Choosing moments to bound the energy of a C₁₄H₁₂ non-Kekulé diradical with two hexagons in the Hubbard model

The molecule is C₁₄H₁₂, with the SMILES [CH2]c1cc([CH2])cc(-c2ccccc2)c1. Its 14 carbons, numbered in that order, have one π orbital each, and the 15 bonds are 1–2–3–4–5, 6–7–…–13, 2–14, 4–6, 7–14 and 8–13. The Hamiltonian is H = −t Σ hᵢⱼ + U Σ nᵢ↑nᵢ↓, where hᵢⱼ = Σσ (c†ᵢσ cⱼσ + h.c.) hops along a bond. Here t = 1 and U = 2, so energies are in units of t.

E₀ is the lowest energy of this finite lattice model with 14 π electrons. Which of nine families of constraints raise a lower bound on it most cheaply?

Bounds are rounded outwards (lower ones down, upper ones up). Unless stated otherwise, gaps and percentages come from the printed numbers.

The Hückel levels are ±2.334, ±2, ±1.414 (twice), ±1, ±0.742 and 0 (twice), so 14 free electrons leave an open shell, with two in the two orbitals at 0, at a total of −17.81. With the interaction, the best determinant found, with Sᶻ = 1, gives E₀ ≤ −11.4319, and a matrix-product state of bond dimension 200 gives E₀ ≤ −12.1777. Their difference, 0.7458, serves as the correlation energy.

A ground state makes the matrix ⟨A†B⟩ positive semidefinite for A, B in any list of operators, and has ⟨A†(Σnᵢ − 14)⟩ = 0, so the least ⟨H⟩ under these conditions is a lower bound. The first list has 1, cᵢσ, nᵢ, nᵢ↑nᵢ↓, cᵢ↑cᵢ↓, the spins Sᵢ and their adjoints. Averaging over spin rotations, particle–hole conjugation and the four permutations of the atoms that preserve H leaves 212 unknown moments, and the bound is −17.8097, which up to rounding is no better than dropping the interaction. No state has the optimal moments found. They make atom 2 empty, single and double with probabilities p₀ = 0.000, p₁ = 1.000 and p₂ = 0.000, for which Cauchy–Schwarz limits √(⟨h₁₂⟩² + ⟨h₂₃⟩² + ⟨h₂,₁₄⟩²) to √(8p₁)(√p₀ + √p₂) = 0.00, yet they have √(1.254² + 1.093² + 1.026²) = 1.95.

At atom 2 the equations of motion are
  [c₂↑, H] = −c₁↑ − c₃↑ − c₁₄↑ + 2n₂↓c₂↑,
  [n₂↓c₂↑, H] = 2n₂↓c₂↑ − (n₂↓c₁↑ − S⁻₂c₁↓ + c†₁↓c₂↑c₂↓) − (n₂↓c₃↑ − S⁻₂c₃↓ + c†₃↓c₂↑c₂↓) − (n₂↓c₁₄↑ − S⁻₂c₁₄↓ + c†₁₄↓c₂↑c₂↓).
They suggest some of these nine candidates, each taken together with adjoints, spin-rotated images and i ↔ j:
- Hubbard operators: nᵢ↓cᵢ↑ on the 14 atoms
- hops: Σσ c†ᵢσ cⱼσ on the 15 bonds
- triplet pairs: cᵢ↑cⱼ↑ on the 15 bonds
- spin-dressed electrons: Sᶻᵢcⱼ↑ + S⁻ᵢcⱼ↓ on the 15 bonds
- charge-dressed electrons: nᵢcⱼ↑ on the 15 bonds
- exchange operators: Sᵢ·Sⱼ on the 15 bonds
- spin-dressed Hubbard operators: Sᶻᵢ(nⱼ↓ − ½)cⱼ↑ + S⁻ᵢ(nⱼ↑ − ½)cⱼ↓ on the 15 bonds
- distant spin dressings: Sᶻᵢcₖ↑ + S⁻ᵢcₖ↓ on the 20 pairs i, k two bonds apart
- four-site density matrices: ρ ⪰ 0 on the 28 connected sets of four

Each round tries every candidate left. The table gives the share of the remaining gap that it closes, and in brackets the moments that it adds. Of those that close at least 2% and a third of the round's largest share, the best per added moment is kept. A row ends when its family is kept, and too large means over 3500 moments. Nothing tried in round 6 reaches 2%, so we stop there. Figures for sets whose bounds aren't printed use unrounded values.

candidate | round 1 | round 2 | round 3 | round 4 | round 5 | round 6
Hubbard operators | 87% (62)
hops | 37% (162) | 0% (162) | 0% (162) | 0.3% (142) | 0% (142) | 1% (130)
triplet pairs | 0% (44) | 0% (44) | 0% (44) | 0% (44) | 0% (44) | 0% (32)
spin-dressed electrons | 0% (155) | 60% (221)
charge-dressed electrons | 54% (155) | 19% (221) | 6% (343) | 8% (491) | 4% (613)
exchange operators | 0% (118) | 0% (118) | 0% (118) | 0% (118) | <0.1% (86) | <0.1% (86)
spin-dressed Hubbard operators | 0% (175) | 19% (221) | 13% (335) | 32% (503)
distant spin dressings | 0% (223) | 37% (314) | 36% (506)
four-site density matrices | too large | too large | too large | too large | too large | too large

round | added | moments | largest block | seconds for the kept set | E₀ ≥ | gap/correlation energy
1 | Hubbard operators | 274 | 18 | 0.2 | −12.9234 | 100%
2 | spin-dressed electrons | 495 | 34 | 0.6 | −12.4736 | 40%
3 | distant spin dressings | 1001 | 54 | 1.9 | −12.3683 | 26%
4 | spin-dressed Hubbard operators | 1504 | 70 | 4.0 | −12.3080 | 17%
5 | charge-dressed electrons | 2117 | 86 | 9.2 | −12.3027 | 17%

The spin-dressed electrons work together with the Hubbard operators: they raise the bound by under 0.001 in round 1, but by 0.4498 in round 2. Once the Hubbard operators are in, the gain from charge-dressed electrons falls from 3.050 to 0.140. Leaving one family out of the final set multiplies its gap by 7.9 (Hubbard operators), 1.73 (spin-dressed electrons), 1.97 (distant spin dressings), 1.41 (spin-dressed Hubbard operators) and 1.04 (charge-dressed electrons).

Here are some uncertified moments of the optima found, beside the symmetry-averaged trial state's. Spin correlations are left out where the energy needn't fix them yet.

moment | round 1 | round 2 | round 5 | trial state
⟨n₁↑n₁↓⟩ | 0.070 | 0.087 | 0.093 | 0.095
⟨n₂↑n₂↓⟩ | 0.176 | 0.179 | 0.190 | 0.193
⟨n₃↑n₃↓⟩ | 0.112 | 0.138 | 0.153 | 0.160
⟨n₆↑n₆↓⟩ | 0.121 | 0.146 | 0.157 | 0.167
⟨n₇↑n₇↓⟩ | 0.166 | 0.178 | 0.188 | 0.191
⟨n₈↑n₈↓⟩ | 0.164 | 0.183 | 0.190 | 0.193
⟨n₉↑n₉↓⟩ | 0.150 | 0.166 | 0.175 | 0.181
⟨h₁₂⟩ | 1.187 | 1.111 | 1.107 | 1.088
⟨h₂₃⟩ | 1.041 | 1.056 | 1.071 | 1.074
⟨h₂,₁₄⟩ | 1.000 | 1.018 | 1.025 | 1.030
⟨h₆₇⟩ | 1.154 | 1.161 | 1.175 | 1.186
⟨h₇₈⟩ | 0.771 | 0.758 | 0.740 | 0.701
⟨h₈₉⟩ | 1.139 | 1.161 | 1.172 | 1.185
⟨h₉,₁₀⟩ | 1.265 | 1.275 | 1.277 | 1.279
⟨S₁·S₂⟩ | – | −0.246 | −0.223 | −0.212
⟨S₂·S₃⟩ | – | −0.212 | −0.181 | −0.183
⟨S₂·S₁₄⟩ | – | −0.197 | −0.167 | −0.165
⟨S₆·S₇⟩ | – | −0.242 | −0.221 | −0.219
⟨S₇·S₈⟩ | – | −0.111 | −0.078 | −0.066
⟨S₈·S₉⟩ | – | −0.228 | −0.212 | −0.206

With the multipliers checked in interval arithmetic, the families kept give −12.3027 ≤ E₀ ≤ −12.1777. For other values of U, here is the bracket with the first list and Hubbard operators, and the share of it that one more family closes. Families that would need 1800 moments or more in the original model are left out.

U | 1 | 4 | 8 | 16
E₀ ≤ | −14.765 | −8.371 | −4.734 | −2.459
E₀ ≥ | −15.099 | −9.799 | −6.342 | −3.561
hops | 0% | 0% | 0% | 0%
triplet pairs | 0% | 0% | 0% | 0%
spin-dressed electrons | 63% | 54% | 54% | 57%
charge-dressed electrons | 14% | 21% | 20% | 16%
exchange operators | 0% | 0% | 0% | 0%
spin-dressed Hubbard operators | 14% | 27% | 47% | 59%
distant spin dressings | 47% | 26% | 18% | 10%